What an optimal T2′ certificate looks like

Example 1: the radical C₃H₈N (SMILES [CH2]C(C)N), in the valence orbitals of 6-31G

The radical C₃H₈N (SMILES [CH2]C(C)N, with its heavy atoms numbered from the left). Its nuclei are fixed at these points, in Å:
C1 0.107 1.178 0.818
C2 −0.393 0.04 0.019
C3 0.072 0.091 −1.433
N 0.088 −1.227 0.613
H5 −0.406 1.48 1.712
H6 1.12 1.511 0.687
H7 −1.487 −0.009 0.055
H8 −0.35 0.96 −1.93
H9 −0.247 −0.809 −1.951
H10 1.157 0.154 −1.479
H11 1.104 −1.244 0.607
H12 −0.219 −1.305 1.577
We keep 25 electrons in 24 localized ROHF/6-31G valence orbitals of the doublet, freeze 8 core electrons and leave out everything beyond the span of the intrinsic atomic orbitals (built on a minimal ANO-RCC basis). Filled in Hartree–Fock: 1 = σ(C1–C2), 2 = σ(C1–H5), 3 = σ(C1–H6), 4 = σ(C2–C3), 5 = σ(C2–N), 6 = σ(C2–H7), 7 = σ(C3–H8), 8 = σ(C3–H9), 9 = σ(C3–H10), 10 = sp(N), 11 = σ(N–H11), 12 = σ(N–H12). Half filled: 13 = p(C1). Empty: 14 = σ*(C1–C2), 15 = σ*(C1–H5), 16 = σ*(C1–H6), 17 = σ*(C2–C3), 18 = σ*(C2–N), 19 = σ*(C2–H7), 20 = σ*(C3–H8), 21 = σ*(C3–H9), 22 = σ*(C3–H10), 23 = σ*(N–H11), 24 = σ*(N–H12).

H is the Hamiltonian in these orbitals, defined by its integrals rounded to doubles, and E₀ is its lowest doublet energy, in this finite basis and not the continuum. Energies are in millihartree, measured from the Hartree–Fock energy, rounded to −172.57665 hartree. Hartree–Fock means the solution that our iterations reach, which need not be the lowest. Bounds are proved, rounding errors included, and other numbers are only computed. The bounds are rounded outwards, and the windows between them come from the printed numbers. A solve can stop short of its optimum, usually by under 0.1 millihartree, so two solves of the same program can differ slightly.

A lower bound L comes from a semidefinite program that writes H − L as a sum of squares, plus terms that vanish at this electron number and spin. The P, Q and G conditions supply the squares O†O in which O is a sum of terms a_p a_q (P), of terms a†_p a†_q (Q), or of terms a†_p a_q and a constant (G). The T2′ condition supplies (C + u)†(C + u) + (C + v)(C + v)†, whose three-body parts cancel. Here C is a sum of cubic terms a†_p a_q a_r, and u and v are sums of single annihilators. We take the state with S_z = S, and use the terms of T2′ that change S_z by ½. The dual program minimizes the energy over one- and two-electron density matrices that give the vanishing terms a zero mean and no allowed square a negative one. No real state need have these relaxed density matrices. A square's mean is a quadratic form in its coefficients, so each condition says that this form's matrix has no negative eigenvalue. To write it, we normal-order the terms with respect to Hartree–Fock, and count distinct products of spin-orbital operators as orthonormal.

An upper bound comes from a trial state, for which we try two or more choices of orbitals and starting point, suggested by a rough solve with T2′, and keep the most promising. Apart from the bound, we compute the state's second-order perturbation correction, from a random sample of its terms if there are too many to sum. After the rough solve, each solve starts near the trial state's density matrices or from an earlier solution, so a relaxed value that hardly affects the lower bound can stay too close to the trial state's.

A selected-CI trial state of about 2 million determinants in localized orbitals gives E₀ ≤ −249.8, and second-order perturbation theory would lower its energy by 0.64. P, Q and G give E₀ ≥ −343.2, so the window between the bounds is 93.4 wide. Adding T2′ gives E₀ ≥ −252.5, a window of 2.7.

Where the energy is. The pair energy of two occupied orbitals is the mean of the terms of H that move an electron from each into the empty orbitals.
pair (a selection) | in the trial state | relaxed, with P, Q and G | relaxed, with T2′ too
2,2: σ(C1–H5), σ(C1–H5) | −14.2 | −17.3 | −14.3
5,5: σ(C2–N), σ(C2–N) | −14.2 | −17.8 | −14.3
6,6: σ(C2–H7), σ(C2–H7) | −15.3 | −19.4 | −15.4
8,8: σ(C3–H9), σ(C3–H9) | −14.8 | −18.5 | −14.9
9,9: σ(C3–H10), σ(C3–H10) | −14.8 | −18.5 | −14.9
11,11: σ(N–H11), σ(N–H11) | −15.9 | −18.6 | −16.0

Where the slack is. The certificate isn't unique, since a conserved quantity such as N̂ times an annihilator can be moved between C and u and v. We move all of those out of C, which makes its coefficients traceless. A block's weight is the sum of its squared coefficients, its rank counts its orthogonal squares that weigh over 1 millihartree, and its slack is the mean of its squares in the trial state. The slacks add up to the window, apart from rounding. With T2′, the ranks can depend on how many squares our solver starts with, and need not be what the optimum requires. With P, Q and G alone:
block | rank | weight | slack
same-spin P | 23 | 1600 | 2.22
opposite-spin P | 54 | 2100 | 4.02
same-spin Q | 41 | 2700 | 4.75
opposite-spin Q | 86 | 5400 | 11.31
spin-conserving G | 208 | 28000 | 59.85
spin-flip G | 127 | 6100 | 11.15
With T2′:
block | rank | weight | slack
same-spin P | 0 | under 1 | 0.00
opposite-spin P | 15 | 930 | 0.05
same-spin Q | 3 | 8.1 | 0.00
opposite-spin Q | 18 | 1800 | 0.07
spin-conserving G | 19 | 2200 | 0.40
spin-flip G | 11 | 69 | 0.00
T2′ | 48 | 25000 | 2.12

Dressed annihilators. The Hartree–Fock state is annihilated by a_s if s is empty and by a†_s if s is filled. So call a_s the leading term of s, in u if s is empty and in v if it is filled. Let Z be the Gram matrix of the T2′ squares' coefficients, and let W be its block on the leading terms. Column s of Z W⁻¹ defines a square τ_s with the coefficient 1 on the leading term of s and 0 on the other leading terms. With no repulsion, W could be f − μ on the empty orbitals and μ − f on the filled ones, for the Fock matrix f and a Fermi level μ. The table compares them. It then gives, in thousandths, the trial state's mean of the leading term's square alone (n_s or 1 − n_s, for one spin), its mean of τ_s, and the mean of τ_s at the relaxed density matrices of P, Q and G, where a negative value is a violation. We start the solver with each W_ss near |f_ss − μ|. We stop it once the bound has settled, so a W_ss that hardly affects the bound can still be well off its optimal value.
orbital | f_ss | W_ss | leading term alone | τ_s | τ_s, relaxed
1↑ σ(C1–C2) | −770 | 530 | 10.9 | 0.13 | −6.6
1↓ σ(C1–C2) | −733 | 391 | 12.8 | 0.20 | −9.0
2↑ σ(C1–H5) | −704 | 499 | 10.1 | 0.07 | −3.2
2↓ σ(C1–H5) | −663 | 367 | 11.8 | 0.10 | −4.8
3↑ σ(C1–H6) | −704 | 495 | 10.1 | 0.07 | −3.2
3↓ σ(C1–H6) | −663 | 363 | 11.7 | 0.10 | −4.9
4↑ σ(C2–C3) | −703 | 454 | 12.9 | 0.17 | −9.5
4↓ σ(C2–C3) | −700 | 366 | 13.0 | 0.23 | −9.8
5↑ σ(C2–N) | −789 | 532 | 13.0 | 0.14 | −6.5
5↓ σ(C2–N) | −774 | 433 | 15.0 | 0.22 | −8.3
6↑ σ(C2–H7) | −660 | 446 | 12.0 | 0.11 | −6.2
6↓ σ(C2–H7) | −658 | 356 | 12.1 | 0.14 | −6.4
7↑ σ(C3–H8) | −648 | 455 | 11.1 | 0.08 | −4.4
7↓ σ(C3–H8) | −648 | 360 | 11.1 | 0.10 | −4.6
8↑ σ(C3–H9) | −643 | 447 | 11.1 | 0.08 | −4.3
8↓ σ(C3–H9) | −642 | 354 | 11.2 | 0.11 | −4.6
9↑ σ(C3–H10) | −650 | 452 | 11.1 | 0.08 | −4.4
9↓ σ(C3–H10) | −650 | 357 | 11.1 | 0.10 | −4.4
10↑ sp(N) | −459 | 212 | 2.4 | 0.12 | −0.9
10↓ sp(N) | −447 | 130 | 7.1 | 0.62 | −3.2
11↑ σ(N–H11) | −788 | 553 | 11.4 | 0.07 | −2.9
11↓ σ(N–H11) | −786 | 461 | 11.4 | 0.09 | −2.9
12↑ σ(N–H12) | −789 | 557 | 11.3 | 0.07 | −3.0
12↓ σ(N–H12) | −787 | 465 | 11.4 | 0.09 | −3.0
13↑ p(C1) | −365 | 156 | 7.2 | 0.19 | −3.5
13↓ p(C1) | 173 | 71 | 11.9 | 0.78 | −3.0
14↑ σ*(C1–C2) | 670 | 413 | 13.2 | 0.17 | −9.7
14↓ σ*(C1–C2) | 697 | 544 | 11.5 | 0.13 | −7.4
15↑ σ*(C1–H5) | 657 | 439 | 11.6 | 0.09 | −4.8
15↓ σ*(C1–H5) | 683 | 560 | 10.2 | 0.06 | −3.4
16↑ σ*(C1–H6) | 656 | 436 | 11.6 | 0.09 | −5.1
16↓ σ*(C1–H6) | 682 | 557 | 10.2 | 0.06 | −3.5
17↑ σ*(C2–C3) | 627 | 372 | 13.0 | 0.18 | −8.0
17↓ σ*(C2–C3) | 629 | 462 | 12.9 | 0.15 | −8.3
18↑ σ*(C2–N) | 605 | 342 | 16.0 | 0.25 | −11.5
18↓ σ*(C2–N) | 620 | 440 | 14.2 | 0.16 | −9.1
19↑ σ*(C2–H7) | 647 | 419 | 11.8 | 0.12 | −4.9
19↓ σ*(C2–H7) | 649 | 507 | 11.8 | 0.10 | −5.0
20↑ σ*(C3–H8) | 653 | 437 | 11.1 | 0.08 | −3.8
20↓ σ*(C3–H8) | 654 | 533 | 11.1 | 0.07 | −4.0
21↑ σ*(C3–H9) | 658 | 443 | 11.1 | 0.09 | −4.0
21↓ σ*(C3–H9) | 659 | 539 | 11.0 | 0.07 | −4.0
22↑ σ*(C3–H10) | 650 | 432 | 11.1 | 0.09 | −4.1
22↓ σ*(C3–H10) | 650 | 528 | 11.1 | 0.07 | −4.2
23↑ σ*(N–H11) | 618 | 379 | 12.2 | 0.10 | −4.2
23↓ σ*(N–H11) | 620 | 475 | 12.0 | 0.08 | −4.5
24↑ σ*(N–H12) | 618 | 382 | 12.1 | 0.10 | −3.9
24↓ σ*(N–H12) | 620 | 479 | 11.9 | 0.08 | −4.3

Off the diagonal, for spin up:
orbitals (a selection) | f_st | W_st
11,12 (occupied) | −164 | 147
5,11 (occupied) | −157 | 133
5,12 (occupied) | −154 | 132
1,3 (occupied) | −121 | 103
15,19 (empty) | −61 | −54
15,16 (empty) | −60 | −47
16,17 (empty) | −49 | −43
14,16 (empty) | −46 | −37

Double excitations. If the state has the amplitude t on the excitation i↑ j↓ → a↑ b↓, then to first order τ_a needs the term −t a†_b↓ a_j↓ a_i↑ and τ_i the term t a†_j↓ a_b↓ a_a↑, in order to vanish on it. First-order perturbation theory with the diagonal of f gives t = −(ai|bj)/Δ, where Δ = f_aa + f_bb − f_ii − f_jj. The trial state's counterpart is ⟨a†_a↑ a†_b↓ a_j↓ a_i↑⟩.
i,j → a,b (a selection) | (ai|bj) | Δ | first-order t | trial state | coefficient in τ_a | in τ_i
1,1 → 14,14: σ(C1–C2), σ(C1–C2) → σ*(C1–C2), σ*(C1–C2) | 151 | 2870 | −0.053 | −0.074 | 0.066 | −0.071
1,4 → 14,17: σ(C1–C2), σ(C2–C3) → σ*(C1–C2), σ*(C2–C3) | −44 | 2769 | 0.016 | 0.019 | −0.018 | 0.019
2,2 → 15,15: σ(C1–H5), σ(C1–H5) → σ*(C1–H5), σ*(C1–H5) | 157 | 2707 | −0.058 | −0.087 | 0.074 | −0.075
3,3 → 16,16: σ(C1–H6), σ(C1–H6) → σ*(C1–H6), σ*(C1–H6) | 157 | 2705 | −0.058 | −0.087 | 0.074 | −0.076
4,1 → 17,14: σ(C2–C3), σ(C1–C2) → σ*(C2–C3), σ*(C1–C2) | −44 | 2760 | 0.016 | 0.019 | −0.019 | 0.019
4,4 → 17,17: σ(C2–C3), σ(C2–C3) → σ*(C2–C3), σ*(C2–C3) | 153 | 2659 | −0.058 | −0.082 | 0.076 | −0.077
4,5 → 17,18: σ(C2–C3), σ(C2–N) → σ*(C2–C3), σ*(C2–N) | 43 | 2724 | −0.016 | −0.019 | 0.019 | −0.019
4,6 → 17,19: σ(C2–C3), σ(C2–H7) → σ*(C2–C3), σ*(C2–H7) | 45 | 2637 | −0.017 | −0.020 | 0.020 | −0.020
4,8 → 17,21: σ(C2–C3), σ(C3–H9) → σ*(C2–C3), σ*(C3–H9) | −41 | 2631 | 0.016 | 0.019 | −0.018 | 0.018
4,9 → 17,22: σ(C2–C3), σ(C3–H10) → σ*(C2–C3), σ*(C3–H10) | −40 | 2630 | 0.015 | 0.019 | −0.018 | 0.018
5,11 → 18,23: σ(C2–N), σ(N–H11) → σ*(C2–N), σ*(N–H11) | −55 | 2800 | 0.020 | 0.023 | −0.020 | 0.023
6,6 → 19,19: σ(C2–H7), σ(C2–H7) → σ*(C2–H7), σ*(C2–H7) | 160 | 2614 | −0.061 | −0.091 | 0.080 | −0.078
8,4 → 21,17: σ(C3–H9), σ(C2–C3) → σ*(C3–H9), σ*(C2–C3) | −41 | 2630 | 0.016 | 0.019 | −0.016 | 0.017
8,8 → 21,21: σ(C3–H9), σ(C3–H9) → σ*(C3–H9), σ*(C3–H9) | 158 | 2602 | −0.061 | −0.090 | 0.077 | −0.076
11,12 → 23,24: σ(N–H11), σ(N–H12) → σ*(N–H11), σ*(N–H12) | 59 | 2813 | −0.021 | −0.023 | 0.019 | −0.022
13,1 → 14,13: p(C1), σ(C1–C2) → σ*(C1–C2), p(C1) | 27 | 1941 | −0.014 | −0.034 | 0.031 | −0.031
13,2 → 15,13: p(C1), σ(C1–H5) → σ*(C1–H5), p(C1) | 27 | 1858 | −0.015 | −0.036 | 0.031 | −0.033
13,3 → 16,13: p(C1), σ(C1–H6) → σ*(C1–H6), p(C1) | 27 | 1857 | −0.015 | −0.035 | 0.031 | −0.033
13,5 → 18,13: p(C1), σ(C2–N) → σ*(C2–N), p(C1) | −12 | 1917 | 0.006 | 0.020 | −0.014 | 0.013
13,10 → 18,13: p(C1), sp(N) → σ*(C2–N), p(C1) | 10 | 1590 | −0.006 | −0.021 | 0.016 | −0.009

Other terms. These are the largest coefficients of a†_p↓ a_q↓ a_r↑ in some of the τ_s for spin up. Before each we give the integral (sr|pq), to which its product with a†_s contributes.

τ_4, led by σ(C2–C3):
p,q,r | (sr|pq) | coefficient
22,22,17: σ*(C3–H10), σ*(C3–H10), σ*(C2–C3) | −99 | 0.13
20,20,17: σ*(C3–H8), σ*(C3–H8), σ*(C2–C3) | −100 | 0.13
9,9,17: σ(C3–H10), σ(C3–H10), σ*(C2–C3) | −93 | 0.13
21,21,17: σ*(C3–H9), σ*(C3–H9), σ*(C2–C3) | −99 | 0.13
8,8,17: σ(C3–H9), σ(C3–H9), σ*(C2–C3) | −93 | 0.13
7,7,17: σ(C3–H8), σ(C3–H8), σ*(C2–C3) | −93 | 0.13
18,18,17: σ*(C2–N), σ*(C2–N), σ*(C2–C3) | 110 | −0.09
14,14,17: σ*(C1–C2), σ*(C1–C2), σ*(C2–C3) | 108 | −0.09

τ_5, led by σ(C2–N):
p,q,r | (sr|pq) | coefficient
10,10,18: sp(N), sp(N), σ*(C2–N) | −132 | 0.13
24,24,18: σ*(N–H12), σ*(N–H12), σ*(C2–N) | −114 | 0.13
23,23,18: σ*(N–H11), σ*(N–H11), σ*(C2–N) | −114 | 0.13
12,12,18: σ(N–H12), σ(N–H12), σ*(C2–N) | −117 | 0.12
11,11,18: σ(N–H11), σ(N–H11), σ*(C2–N) | −117 | 0.12
19,19,18: σ*(C2–H7), σ*(C2–H7), σ*(C2–N) | 101 | −0.08
5,18,18: σ(C2–N), σ*(C2–N), σ*(C2–N) | 164 | −0.08
17,17,18: σ*(C2–C3), σ*(C2–C3), σ*(C2–N) | 99 | −0.08

τ_14, led by σ*(C1–C2):
p,q,r | (sr|pq) | coefficient
1,1,14: σ(C1–C2), σ(C1–C2), σ*(C1–C2) | 640 | 0.09
13,13,1: p(C1), p(C1), σ(C1–C2) | 99 | 0.08
14,1,1: σ*(C1–C2), σ(C1–C2), σ(C1–C2) | 151 | 0.07
14,14,14: σ*(C1–C2), σ*(C1–C2), σ*(C1–C2) | 631 | 0.06
3,3,1: σ(C1–H6), σ(C1–H6), σ(C1–C2) | 93 | 0.06
2,2,1: σ(C1–H5), σ(C1–H5), σ(C1–C2) | 93 | 0.06
16,16,1: σ*(C1–H6), σ*(C1–H6), σ(C1–C2) | 98 | 0.06
15,15,1: σ*(C1–H5), σ*(C1–H5), σ(C1–C2) | 99 | 0.06

How the squares rebuild H. The term a†_s↑ a†_p↓ a_q↓ a_r↑ has the coefficient (sr|pq) in H. The T2′ squares supply it through products of a cubic term with a single operator from u or v, which can carry any of the four indices, and through products of two cubic terms. Up to rounding, the parts in each row add up to the integral.
integral (a selection) | value | single s | single r | single p | single q | two cubic terms | P | Q and G
(1,13|1,13) | 37 | 12 | 0 | 19 | 0 | 0 | 0 | 6
(1,13|14,13) | 27 | 6 | 1 | 19 | 2 | −1 | 0 | 0
(2,13|15,13) | 27 | 5 | 1 | 17 | 2 | 2 | 0 | 0
(3,13|3,13) | 41 | 18 | 0 | 13 | 1 | −1 | 0 | 9
(5,10|5,10) | 36 | −2 | −3 | −4 | −10 | −5 | 0 | 60
(5,18|5,18) | 164 | 40 | 25 | 32 | 32 | −7 | 4 | 38
(10,12|10,12) | 37 | 0 | −11 | 4 | −12 | −8 | 0 | 64
(11,23|11,23) | 173 | 44 | 30 | 37 | 38 | −11 | 5 | 31
(13,14|13,14) | 26 | 2 | 9 | 0 | 11 | 1 | 3 | 1
(13,15|13,15) | 26 | 2 | 8 | 0 | 10 | 1 | 4 | 1

Example 2: the radical cation of dimethylamine with its N–C3 bond stretched to 1.95 Å, in the valence orbitals of 6-31G

The definitions and methods carry over from above, with every symbol now referring to this example.

C₂H₇N⁺, the radical cation of dimethylamine (SMILES CNC, with its heavy atoms numbered from the left), with its N–C3 bond stretched from 1.40 to 1.95 Å. Its nuclei are fixed at these points, in Å:
C1 −0.203 1.401 0
N 0.515 0.204 0
C3 −0.267 −1.583 0
H4 −1.278 1.226 0
H5 0.073 2.026 −0.865
H6 0.073 2.026 0.865
H7 1.53 0.268 0
H8 0.086 −2.167 0.865
H9 0.086 −2.167 −0.865
H10 −1.356 −1.546 0
We keep 19 electrons in 19 localized ROHF/6-31G valence orbitals of the doublet, freeze 6 core electrons and leave out everything beyond the span of the intrinsic atomic orbitals (built on a minimal ANO-RCC basis). Filled in Hartree–Fock: 1 = σ(C1–N), 2 = σ(C1–H4), 3 = σ(C1–H5), 4 = σ(C1–H6), 5 = σ(N–C3), 6 = σ(N–H7), 7 = σ(C3–H8), 8 = σ(C3–H9), 9 = σ(C3–H10). Half filled: 10 = p(N). Empty: 11 = σ*(C1–N), 12 = σ*(C1–H4), 13 = σ*(C1–H5), 14 = σ*(C1–H6), 15 = σ*(N–C3), 16 = σ*(N–H7), 17 = σ*(C3–H8), 18 = σ*(C3–H9), 19 = σ*(C3–H10).

Energies are in millihartree, measured from the Hartree–Fock energy, rounded to −133.85946 hartree.

A selected-CI trial state of about 2 million determinants in localized orbitals gives E₀ ≤ −209.9, and second-order perturbation theory would lower its energy by 0.14. P, Q and G give E₀ ≥ −283.7, so the window between the bounds is 73.8 wide. Adding T2′ gives E₀ ≥ −211.9, a window of 2.0.

Where the energy is.
pair (a selection) | in the trial state | relaxed, with P, Q and G | relaxed, with T2′ too
1,1: σ(C1–N), σ(C1–N) | −12.4 | −16.6 | −12.5
1,5: σ(C1–N), σ(N–C3) | −5.7 | −7.9 | −5.8
1,6: σ(C1–N), σ(N–H7) | −4.9 | −7.2 | −5.0
2,2: σ(C1–H4), σ(C1–H4) | −15.1 | −18.9 | −15.2
3,4: σ(C1–H5), σ(C1–H6) | −2.8 | −4.5 | −2.9
4,4: σ(C1–H6), σ(C1–H6) | −13.7 | −17.3 | −13.8
5,5: σ(N–C3), σ(N–C3) | −16.0 | −20.5 | −16.1
5,6: σ(N–C3), σ(N–H7) | −5.8 | −7.6 | −5.9
6,6: σ(N–H7), σ(N–H7) | −15.2 | −18.4 | −15.2
7,8: σ(C3–H8), σ(C3–H9) | −3.1 | −4.7 | −3.2
8,9: σ(C3–H9), σ(C3–H10) | −3.0 | −4.5 | −3.0
9,9: σ(C3–H10), σ(C3–H10) | −15.5 | −19.5 | −15.6

Where the slack is. With P, Q and G alone:
block | rank | weight | slack
same-spin P | 20 | 3300 | 4.06
opposite-spin P | 42 | 3500 | 5.41
same-spin Q | 18 | 920 | 2.42
opposite-spin Q | 47 | 3300 | 8.81
spin-conserving G | 132 | 20000 | 45.33
spin-flip G | 82 | 3700 | 7.62
With T2′:
block | rank | weight | slack
same-spin P | 0 | under 1 | 0.00
opposite-spin P | 10 | 960 | 0.04
same-spin Q | 0 | under 1 | 0.00
opposite-spin Q | 13 | 1200 | 0.07
spin-conserving G | 14 | 1700 | 0.30
spin-flip G | 5 | 28 | 0.00
T2′ | 40 | 19000 | 1.48

Dressed annihilators.
orbital | f_ss | W_ss | leading term alone | τ_s | τ_s, relaxed
1↑ σ(C1–N) | −1149 | 546 | 12.5 | 0.12 | −6.3
1↓ σ(C1–N) | −1105 | 422 | 14.0 | 0.17 | −8.0
2↑ σ(C1–H4) | −878 | 321 | 11.6 | 0.10 | −5.5
2↓ σ(C1–H4) | −876 | 250 | 11.7 | 0.18 | −5.2
3↑ σ(C1–H5) | −897 | 326 | 11.1 | 0.10 | −4.8
3↓ σ(C1–H5) | −871 | 262 | 16.3 | 0.33 | −9.4
4↑ σ(C1–H6) | −897 | 326 | 11.1 | 0.10 | −4.8
4↓ σ(C1–H6) | −871 | 262 | 16.3 | 0.33 | −9.4
5↑ σ(N–C3) | −997 | 400 | 21.7 | 0.25 | −9.4
5↓ σ(N–C3) | −929 | 269 | 35.7 | 0.49 | −16.9
6↑ σ(N–H7) | −1099 | 510 | 12.5 | 0.09 | −4.5
6↓ σ(N–H7) | −1052 | 396 | 13.9 | 0.17 | −5.6
7↑ σ(C3–H8) | −920 | 337 | 12.3 | 0.09 | −4.7
7↓ σ(C3–H8) | −917 | 250 | 12.9 | 0.18 | −4.9
8↑ σ(C3–H9) | −920 | 337 | 12.3 | 0.09 | −4.7
8↓ σ(C3–H9) | −917 | 250 | 12.9 | 0.18 | −4.9
9↑ σ(C3–H10) | −930 | 348 | 11.9 | 0.09 | −5.0
9↓ σ(C3–H10) | −930 | 252 | 11.7 | 0.11 | −4.0
10↑ p(N) | −750 | 105 | 12.0 | 0.18 | −2.2
10↓ p(N) | −97 | 56 | 20.6 | 1.04 | −14.6
11↑ σ*(C1–N) | 389 | 439 | 13.7 | 0.15 | −10.4
11↓ σ*(C1–N) | 415 | 559 | 12.3 | 0.10 | −7.4
12↑ σ*(C1–H4) | 432 | 530 | 10.9 | 0.07 | −4.2
12↓ σ*(C1–H4) | 433 | 617 | 10.9 | 0.05 | −3.9
13↑ σ*(C1–H5) | 409 | 500 | 12.1 | 0.08 | −5.3
13↓ σ*(C1–H5) | 422 | 602 | 10.8 | 0.05 | −3.1
14↑ σ*(C1–H6) | 409 | 500 | 12.1 | 0.08 | −5.3
14↓ σ*(C1–H6) | 422 | 601 | 10.8 | 0.05 | −3.1
15↑ σ*(N–C3) | −30 | 82 | 32.1 | 1.00 | −36.3
15↓ σ*(N–C3) | −15 | 202 | 33.9 | 0.32 | −15.8
16↑ σ*(N–H7) | 317 | 408 | 12.7 | 0.09 | −5.8
16↓ σ*(N–H7) | 341 | 523 | 11.2 | 0.06 | −3.6
17↑ σ*(C3–H8) | 364 | 484 | 12.0 | 0.07 | −4.1
17↓ σ*(C3–H8) | 366 | 583 | 11.8 | 0.05 | −3.7
18↑ σ*(C3–H9) | 364 | 484 | 12.0 | 0.07 | −4.1
18↓ σ*(C3–H9) | 366 | 583 | 11.8 | 0.05 | −3.7
19↑ σ*(C3–H10) | 378 | 497 | 11.4 | 0.06 | −4.0
19↓ σ*(C3–H10) | 378 | 592 | 11.3 | 0.05 | −4.0

Off the diagonal, for spin up:
orbitals (a selection) | f_st | W_st
1,5 (occupied) | −199 | 164
5,6 (occupied) | −197 | 169
1,6 (occupied) | −152 | 132
7,8 (occupied) | −124 | 114
11,16 (empty) | 63 | 46
11,15 (empty) | 58 | 43
15,19 (empty) | 52 | 43
15,17 (empty) | 48 | 39

Double excitations.
i,j → a,b (a selection) | (ai|bj) | Δ | first-order t | trial state | coefficient in τ_a | in τ_i
1,1 → 11,11: σ(C1–N), σ(C1–N) → σ*(C1–N), σ*(C1–N) | 163 | 3058 | −0.053 | −0.071 | 0.065 | −0.071
1,5 → 11,15: σ(C1–N), σ(N–C3) → σ*(C1–N), σ*(N–C3) | −51 | 2452 | 0.021 | 0.025 | −0.020 | 0.025
1,5 → 15,15: σ(C1–N), σ(N–C3) → σ*(N–C3), σ*(N–C3) | −20 | 2033 | 0.010 | 0.027 | −0.039 | 0.023
2,2 → 12,12: σ(C1–H4), σ(C1–H4) → σ*(C1–H4), σ*(C1–H4) | 158 | 2619 | −0.060 | −0.090 | 0.080 | −0.072
4,4 → 14,14: σ(C1–H6), σ(C1–H6) → σ*(C1–H6), σ*(C1–H6) | 152 | 2599 | −0.058 | −0.086 | 0.081 | −0.070
5,5 → 15,15: σ(N–C3), σ(N–C3) → σ*(N–C3), σ*(N–C3) | 130 | 1881 | −0.069 | −0.113 | 0.124 | −0.093
5,6 → 15,15: σ(N–C3), σ(N–H7) → σ*(N–C3), σ*(N–C3) | −21 | 2004 | 0.010 | 0.027 | −0.040 | 0.023
6,5 → 15,15: σ(N–H7), σ(N–C3) → σ*(N–C3), σ*(N–C3) | −21 | 1983 | 0.011 | 0.028 | −0.037 | 0.026
6,5 → 16,15: σ(N–H7), σ(N–C3) → σ*(N–H7), σ*(N–C3) | 52 | 2330 | −0.022 | −0.026 | 0.020 | −0.024
6,6 → 16,16: σ(N–H7), σ(N–H7) → σ*(N–H7), σ*(N–H7) | 170 | 2809 | −0.061 | −0.087 | 0.081 | −0.077
8,8 → 18,18: σ(C3–H9), σ(C3–H9) → σ*(C3–H9), σ*(C3–H9) | 158 | 2567 | −0.062 | −0.092 | 0.080 | −0.077
9,9 → 19,19: σ(C3–H10), σ(C3–H10) → σ*(C3–H10), σ*(C3–H10) | 158 | 2616 | −0.060 | −0.090 | 0.077 | −0.077
10,1 → 11,10: p(N), σ(C1–N) → σ*(C1–N), p(N) | −31 | 2147 | 0.014 | 0.033 | −0.029 | 0.036
10,5 → 15,10: p(N), σ(N–C3) → σ*(N–C3), p(N) | 28 | 1552 | −0.018 | −0.071 | 0.068 | −0.072
10,6 → 16,10: p(N), σ(N–H7) → σ*(N–H7), p(N) | 29 | 2022 | −0.014 | −0.034 | 0.030 | −0.039

Other terms.

τ_1, led by σ(C1–N):
p,q,r | (sr|pq) | coefficient
2,2,11: σ(C1–H4), σ(C1–H4), σ*(C1–N) | 88 | −0.12
12,12,11: σ*(C1–H4), σ*(C1–H4), σ*(C1–N) | 88 | −0.12
14,14,11: σ*(C1–H6), σ*(C1–H6), σ*(C1–N) | 86 | −0.11
13,13,11: σ*(C1–H5), σ*(C1–H5), σ*(C1–N) | 86 | −0.11
4,4,11: σ(C1–H6), σ(C1–H6), σ*(C1–N) | 82 | −0.11
3,3,11: σ(C1–H5), σ(C1–H5), σ*(C1–N) | 82 | −0.11
16,16,11: σ*(N–H7), σ*(N–H7), σ*(C1–N) | −112 | 0.11
6,6,11: σ(N–H7), σ(N–H7), σ*(C1–N) | −126 | 0.11

τ_5, led by σ(N–C3):
p,q,r | (sr|pq) | coefficient
9,9,15: σ(C3–H10), σ(C3–H10), σ*(N–C3) | −87 | 0.27
7,7,15: σ(C3–H8), σ(C3–H8), σ*(N–C3) | −86 | 0.26
8,8,15: σ(C3–H9), σ(C3–H9), σ*(N–C3) | −86 | 0.26
19,19,15: σ*(C3–H10), σ*(C3–H10), σ*(N–C3) | −82 | 0.26
17,17,15: σ*(C3–H8), σ*(C3–H8), σ*(N–C3) | −82 | 0.26
18,18,15: σ*(C3–H9), σ*(C3–H9), σ*(N–C3) | −82 | 0.26
10,10,15: p(N), p(N), σ*(N–C3) | 147 | −0.22
1,1,15: σ(C1–N), σ(C1–N), σ*(N–C3) | 121 | −0.20

τ_7, led by σ(C3–H8):
p,q,r | (sr|pq) | coefficient
17,17,7: σ*(C3–H8), σ*(C3–H8), σ(C3–H8) | 633 | −0.17
7,7,7: σ(C3–H8), σ(C3–H8), σ(C3–H8) | 690 | −0.11
17,7,17: σ*(C3–H8), σ(C3–H8), σ*(C3–H8) | 158 | −0.10
17,17,17: σ*(C3–H8), σ*(C3–H8), σ*(C3–H8) | −29 | 0.08
7,17,17: σ(C3–H8), σ*(C3–H8), σ*(C3–H8) | 158 | −0.08
9,9,15: σ(C3–H10), σ(C3–H10), σ*(N–C3) | 15 | −0.06
8,8,15: σ(C3–H9), σ(C3–H9), σ*(N–C3) | 14 | −0.06
19,19,15: σ*(C3–H10), σ*(C3–H10), σ*(N–C3) | 10 | −0.06

τ_11, led by σ*(C1–N):
p,q,r | (sr|pq) | coefficient
1,1,11: σ(C1–N), σ(C1–N), σ*(C1–N) | 672 | 0.08
11,11,11: σ*(C1–N), σ*(C1–N), σ*(C1–N) | 661 | 0.07
10,10,1: p(N), p(N), σ(C1–N) | −138 | −0.07
1,10,10: σ(C1–N), p(N), p(N) | −31 | −0.07
2,2,11: σ(C1–H4), σ(C1–H4), σ*(C1–N) | 449 | 0.07
11,1,1: σ*(C1–N), σ(C1–N), σ(C1–N) | 163 | 0.07
5,10,10: σ(N–C3), p(N), p(N) | −20 | −0.06
12,12,11: σ*(C1–H4), σ*(C1–H4), σ*(C1–N) | 445 | 0.06

How the squares rebuild H.
integral (a selection) | value | single s | single r | single p | single q | two cubic terms | P | Q and G
(1,5|1,5) | 26 | 0 | 1 | −1 | 1 | −4 | 0 | 28
(1,10|11,10) | −31 | −3 | 0 | −19 | −3 | −3 | 0 | −2
(1,11|1,11) | 163 | 36 | 28 | 29 | 37 | −6 | 3 | 36
(1,11|4,10) | −36 | −9 | −9 | −5 | −2 | 0 | 0 | −12
(4,14|10,14) | −32 | −7 | −12 | 2 | −15 | 4 | −3 | −2
(5,6|5,6) | 29 | 0 | −4 | 1 | −8 | −5 | 0 | 45
(5,10|5,10) | 67 | 18 | 0 | 15 | 2 | 0 | 0 | 33
(6,10|6,10) | 47 | 16 | 0 | 7 | 0 | −2 | 0 | 26
(6,10|16,10) | 29 | 2 | 0 | 18 | 2 | 3 | 0 | 3
(6,16|6,16) | 170 | 37 | 32 | 30 | 41 | −11 | 10 | 32